Bounds on the magnetization curve of the spin-1 Heisenberg antiferromagnet on the maple-leaf lattice with the diameters of its hexagons, J = (1/4, 1/2, 3/4, 1)

Spins 1 sit on the infinite maple-leaf lattice with the diameters of its hexagons. Its 2D cell has six sites (A1 to A6), and A4(1,1) is A4 shifted by (1,1) cells. Each cell's 18 bonds form four symmetry classes:
class 1, J₁ = 1/4: A1–A3, A1–A6, A2–A4, A2–A5, A3–A6, A4–A5 (making triangles)
class 2, J₂ = 1/2: A1–A2, A3–A4(1,1), A5–A6(0,−1) (making dimers)
class 3, J₃ = 3/4: A1–A4(1,1), A1–A5, A2–A3(−1,−1), A2–A6, A3–A5(0,1), A4–A6(0,−1) (making hexagons)
class 4, J₄ = 1: A1–A2(1,0), A3–A4(1,2), A5–A6(1,0) (diameters, making dimers)
H = Σ J Sᵢ·Sⱼ − h Σ Sᶻᵢ counts each bond once, with ħ = 1. Bound the ground-state energy per site e at every h ≥ 0, and the field h* at which all spins become polarized.

Decimal bounds and ranges are rounded outwards (lower ends down, upper ends up), the cone's coefficient of sin²θ up and its highest h down. Gaps and the trial energy's size come from the rounded bounds.

Let c₁, c₂, c₃, c₄ be the mean of ⟨S·S⟩ over each class, and m that of ⟨Sᶻ⟩. Then e = (1/4)c₁ + (1/4)c₂ + (3/4)c₃ + (1/2)c₄ − hm. A piece with total spin T has Tᶻ ≤ T, so any rising line under its levels, plotted against T, is an operator inequality in Tᶻ. Averaged over the piece's symmetry copies, it holds for these means in any state. S₁, S₂, … are a piece's spins as listed, and a sum of spins shares its letter with its quantum number.

The bond A1–A3 has levels −2, −1, 1 at T = 0, 1, 2, so c₁ ≥ max[−2, 2m − 2, 4m − 3].
The bond A1–A2 likewise gives c₂ ≥ max[−2, 2m − 2, 4m − 3].
The bond A1–A4(1,1) likewise gives c₃ ≥ max[−2, 2m − 2, 4m − 3].
The bond A1–A2(1,0) likewise gives c₄ ≥ max[−2, 2m − 2, 4m − 3].
(a) On the triangle {A1, A2, A5}, T = S₁+S₂+S₃ gives S₁·S₂ + S₁·S₃ + S₂·S₃ = (1/2)T(T+1) − 3. Its lowest level for each T is −3, −2, 0, 3 at T = 0, 1, 2, 3, and Tᶻ averages to 3m. So
  c₁ + c₂ + c₃ ≥ max[−3, 3m − 3, 6m − 4, 9m − 6].
(b) On the square {A1, A3(0,−1), A2(1,0), A4(1,1)} (opposite corners first), K = S₁+S₂, L = S₃+S₄ and T = K+L give K·L = (1/2)T(T+1) − (1/2)L(L+1) − (1/2)K(K+1). Its lowest level for each T is −6, −5, −3, 0, 4 at T = 0, 1, 2, 3, 4, and Tᶻ averages to 4m. So
  2c₃ + 2c₄ ≥ max[−6, 4m − 6, 8m − 7, 12m − 9, 16m − 12].

Minimizing e under these, with c₁ ≤ 1, c₂ ≤ 1, c₃ ≤ 1, c₄ ≤ 1 and |m| ≤ 1, gives a broken line:
h | optimal c₁, c₂, c₃, c₄ | optimal m | e ≥
0 to 7/4 | 0, −2, −1, −2 | 0 | −9/4
7/4 to 11/4 | 1/4, −3/2, −1, −3/2 | 1/4 | −29/16 − (1/4)h
11/4 to 7/2 | 1/6, −4/3, −5/6, −4/3 | 1/3 | −19/12 − (1/3)h
7/2 to 9/2 | 1/2, −1, −1/2, −1 | 1/2 | −1 − (1/2)h
9/2 to 21/4 | 1/2, −1/3, −1/6, −1/3 | 2/3 | −1/4 − (2/3)h
21/4 to 25/4 | 3/4, 0, 0, 0 | 3/4 | 3/16 − (3/4)h
above 25/4 | 1, 1, 1, 1 | 1 | 7/4 − h
As e is concave in h, and its slope is at least −1, only the corners need proof, each by a positive combination of the inequalities. For example:
  h = 0: e = (1/4)(c₁ + c₂ + c₃) + (1/2)(c₃ + c₄) ≥ −3/4 − 3/2 = −9/4
  h = 7/2: e = (1/4)(c₁ + c₂ + c₃ − 6m) + (1/2)(c₃ + c₄ − 4m) ≥ −1 − 7/4 = −11/4
  h = 25/4: e = (1/2)(c₃ − 4m) + (1/2)(c₄ − 4m) + (1/4)(c₁ + c₂ + c₃ − 9m) ≥ −3/2 − 3/2 − 3/2 = −9/2

Trial states give upper bounds. In the cone state the spins have azimuth 0° at A1, 285° at A2, 225° at A3, 60° at A4, 165° at A5, 120° at A6, advancing by 240° and 225° per cell along the axes, and one polar angle θ. So e ≤ −1.2663 sin²θ + (7/4) cos²θ − h cos θ, which is least at cos θ ≈ 0.1658 h, up to 1.
State 1 has all spins up: c₁ = 1, c₂ = 1, c₃ = 1, c₄ = 1 and m = 1, so e ≤ 7/4 − h.

The pieces are added one at a time below. Gaps are relative to 1.266, the size of the trial energy at h = 0. The last column is what the inequalities allow once e is at most the trial energy, before that is rounded.
h | e ≥ from bonds | with (a) | with (b) | e ≤ | gap | m over its saturated value
0 | −3.500 | −2.750 | −2.250 | −1.266 (cone) | 78% | ≤ 0.43
1 | −3.500 | −2.750 | −2.250 | −1.349 (cone) | 71% | ≤ 0.55
2 | −3.500 | −2.750 | −2.313 | −1.597 (cone) | 57% | ≤ 0.67
3 | −3.500 | −2.834 | −2.584 | −2.012 (cone) | 45% | ≤ 0.77
4 | −3.750 | −3.250 | −3.000 | −2.592 (cone) | 32% | 0.15 to 0.85
5 | −4.250 | −3.750 | −3.584 | −3.338 (cone) | 19% | 0.39 to 0.93
6 | −4.750 | −4.334 | −4.313 | −4.250 (cone) | 5.0% | 0.66 to 1.00

Above h = 25/4 the lower bound equals the polarized state's energy, so h* ≤ 25/4. The cone is lower than that state up to h = 6.032. Small tilts εu, with u = 3, 3, 5, 5, −4, −4 on A1, A2, A3, A4, A5, A6 and reversed with each step along the first axis, do better. As Σ(uᵢ − uⱼ)² is 268, 100, 388 and 200 by class, they change a cell's energy by ε²/2 times hΣSᵢuᵢ² − ΣJSᵢSⱼ(uᵢ − uⱼ)² = 100h − 608, which is negative for h < 152/25. So 6.080 ≤ h* ≤ 6.250.